Bounds on the magnetization curve of the spin-3/2 Heisenberg antiferromagnet on the Union Jack lattice, J = (1, 3/4)

Spins 3/2 sit on the infinite Union Jack lattice (the dual of the tiling 4.8²). Its 2D cell has two sites (A, B), and A(1,0) is A shifted by (1,0) cells. Each cell's six bonds form two symmetry classes:
class 1, J₁ = 1: A–A(1,0), A–A(0,1) (making a connected net)
class 2, J₂ = 3/4: A–B, A–B(1,0), A–B(0,−1), A–B(1,−1) (making a connected net)
H = Σ J Sᵢ·Sⱼ − h Σ Sᶻᵢ counts each bond once, with ħ = 1. Bound the ground-state energy per site e at every h ≥ 0, and the field h* at which all spins become polarized.

Decimal bounds and ranges are rounded outwards (lower ends down, upper ends up). Gaps come from the rounded bounds.

Let c₁, c₂ be the mean of ⟨S·S⟩ over each class, and m that of ⟨Sᶻ⟩, which by site letter is m = (1/2)m(A) + (1/2)m(B). Then e = c₁ + (3/2)c₂ − hm. A piece with total spin T has Tᶻ ≤ T, so any rising line under its levels, plotted against T, is an operator inequality in Tᶻ. Averaged over the piece's symmetry copies, it holds for these means in any state. S₁, S₂, … are a piece's spins as listed, and a sum of spins shares its letter with its quantum number.

The bond A–A(1,0) has levels −15/4, −11/4, −3/4, 9/4 at T = 0, 1, 2, 3, so c₁ ≥ max[−15/4, 2m(A) − 15/4, 4m(A) − 19/4, 6m(A) − 27/4].
The bond A–B likewise gives c₂ ≥ max[−15/4, m(A) + m(B) − 15/4, 2m(A) + 2m(B) − 19/4, 3m(A) + 3m(B) − 27/4].
(a) On the triangle {A, B, A(0,1)}, T = S₁+S₂+S₃ gives S₁·S₂ + S₁·S₃ + S₂·S₃ = (1/2)T(T+1) − 45/8. Its lowest level for each T is −21/4, −15/4, −5/4, 9/4, 27/4 at T = 1/2, 3/2, 5/2, 7/2, 9/2, and Tᶻ averages to 2m(A) + m(B). So
  c₁ + 2c₂ ≥ max[−21/4, 3m(A) + (3/2)m(B) − 6, 5m(A) + (5/2)m(B) − 15/2, 7m(A) + (7/2)m(B) − 10, 9m(A) + (9/2)m(B) − 27/2].
(b) On the square pyramid {B, A, A(−1,1), A(−1,0), A(0,1)}, K = S₂+S₃, L = S₄+S₅ and T = S₁+K+L give S₁·K + S₁·L + K·L = (1/2)T(T+1) − (1/2)L(L+1) − (1/2)K(K+1) − 15/8. Its lowest level for each T is −27/2, −12, −19/2, −6, −3/2, 4, 21/2, 18 at T = 1/2, 3/2, 5/2, 7/2, 9/2, 11/2, 13/2, 15/2, and Tᶻ averages to 4m(A) + m(B). So
  4c₁ + 4c₂ ≥ max[−27/2, 6m(A) + (3/2)m(B) − 57/4, 10m(A) + (5/2)m(B) − 63/4, 14m(A) + (7/2)m(B) − 73/4, 18m(A) + (9/2)m(B) − 87/4, 22m(A) + (11/2)m(B) − 105/4, 26m(A) + (13/2)m(B) − 127/4, 30m(A) + (15/2)m(B) − 153/4].
(c) On the braced square {B(1,0), B(1,−1), A, A(1,0)}, K = S₁+S₂, L = S₃+S₄ and T = K+L give 3K·L + 4S₃·S₄ = (3/2)T(T+1) + (1/2)L(L+1) − (3/2)K(K+1) − 15. Its lowest level for each T is −27, −27, −23, −15, −2, 15, 36 at T = 0, 1, 2, 3, 4, 5, 6, and Tᶻ averages to 2m(A) + 2m(B). So
  4c₁ + 12c₂ ≥ max[−27, 8m(A) + 8m(B) − 31, 16m(A) + 16m(B) − 39, 26m(A) + 26m(B) − 54, 34m(A) + 34m(B) − 70, 42m(A) + 42m(B) − 90].

Minimizing e under these, with c₁ ≤ 9/4, c₂ ≤ 9/4, |m(A)| ≤ 3/2 and |m(B)| ≤ 3/2, gives a broken line:
h | optimal c₁, c₂ | optimal m(A), m(B) | e ≥
0 to 1 | −27/16, −27/16 | 0, 1/2 | −135/32 − (1/4)h
1 to 2 | −35/16, −19/16 | −1/6, 7/6 | −127/32 − (1/2)h
2 to 17/4 | −43/16, −11/16 | −1/4, 3/2 | −119/32 − (5/8)h
17/4 to 7 | −21/8, −3/8 | 0, 3/2 | −51/16 − (3/4)h
7 to 17/2 | −5/2, 1/8 | 1/4, 3/2 | −37/16 − (7/8)h
17/2 to 11 | −2, 1/2 | 1/2, 3/2 | −5/4 − h
11 to 25/2 | −11/8, 1 | 3/4, 3/2 | 1/8 − (9/8)h
25/2 to 15 | −3/8, 11/8 | 1, 3/2 | 27/16 − (5/4)h
15 to 33/2 | 3/4, 15/8 | 5/4, 3/2 | 57/16 − (11/8)h
above 33/2 | 9/4, 9/4 | 3/2, 3/2 | 45/8 − (3/2)h
As e is concave in h, and its slope is at least −3/2, only the corners need proof, each by a positive combination of the inequalities. For example:
  h = 0: e = (3/4)(c₁ + c₂) + (1/4)(c₁ + 3c₂) ≥ −81/32 − 27/16 = −135/32
  h = 17/2: e = (63/32)(−m(B)) + (3/32)(8c₁ + 8c₂ − 28m(A) − 7m(B)) + (1/8)(2c₁ + 6c₂ − 13m(A) − 13m(B)) ≥ −189/64 − 219/64 − 27/8 = −39/4
  h = 33/2: e = (39/8)(−m(B)) + (1/4)(c₁ − 6m(A)) + (3/8)(2c₁ + 4c₂ − 18m(A) − 9m(B)) ≥ −117/16 − 27/16 − 81/8 = −153/8

Trial states give upper bounds. In the cone state the spins have azimuth 0° at A, 0° at B, advancing by 180° and 180° per cell along the axes, and one polar angle θ. So e ≤ −(9/4) sin²θ + (45/8) cos²θ − (3/2)h cos θ, which is least at cos θ = (2/21)h, up to 1.
State 1 has all spins up: c₁ = 9/4, c₂ = 9/4 and m = 3/2, so e ≤ 45/8 − (3/2)h.

The pieces are added one at a time below. Gaps are relative to 2.250, the size of the trial energy at h = 0. The last column is what the inequalities allow once e is at most the trial energy, before that is rounded.
h | e ≥ from bonds | with (a) | with (b) | with (c) | e ≤ | gap | m over its saturated value
0 | −9.375 | −4.875 | −4.313 | −4.219 | −2.250 (cone) | 88% | ≤ 0.59
2.5 | −9.375 | −6.125 | −5.563 | −5.282 | −2.696 (cone) | 115% | ≤ 0.75
5 | −10.375 | −7.500 | −7.125 | −6.938 | −4.035 (cone) | 129% | ≤ 0.87
7.5 | −12.000 | −9.375 | −9.000 | −8.875 | −6.267 (cone) | 116% | 0.18 to 0.96
10 | −13.875 | −11.625 | −11.375 | −11.250 | −9.392 (cone) | 83% | 0.36 to 1.00
12.5 | −16.375 | −14.125 | −14.000 | −13.938 | −13.125 (state 1) | 36% | 0.56 to 1.00
15 | −18.875 | −17.250 | −17.125 | −17.063 | −16.875 (state 1) | 8.4% | 0.78 to 1.00

Above h = 33/2 the lower bound equals the polarized state's energy, so h* ≤ 33/2 = 16.5. The cone is lower than that state up to h = 21/2. Small tilts εu, with u = 1, 0 on A, B and reversed with each step along the first or second axis, do better. As Σ(uᵢ − uⱼ)² is 8 and 4 by class, they change a cell's energy by ε²/2 times hΣSᵢuᵢ² − ΣJSᵢSⱼ(uᵢ − uⱼ)² = (3/2)h − 99/4, which is negative for h < 33/2. So h* = 33/2 exactly.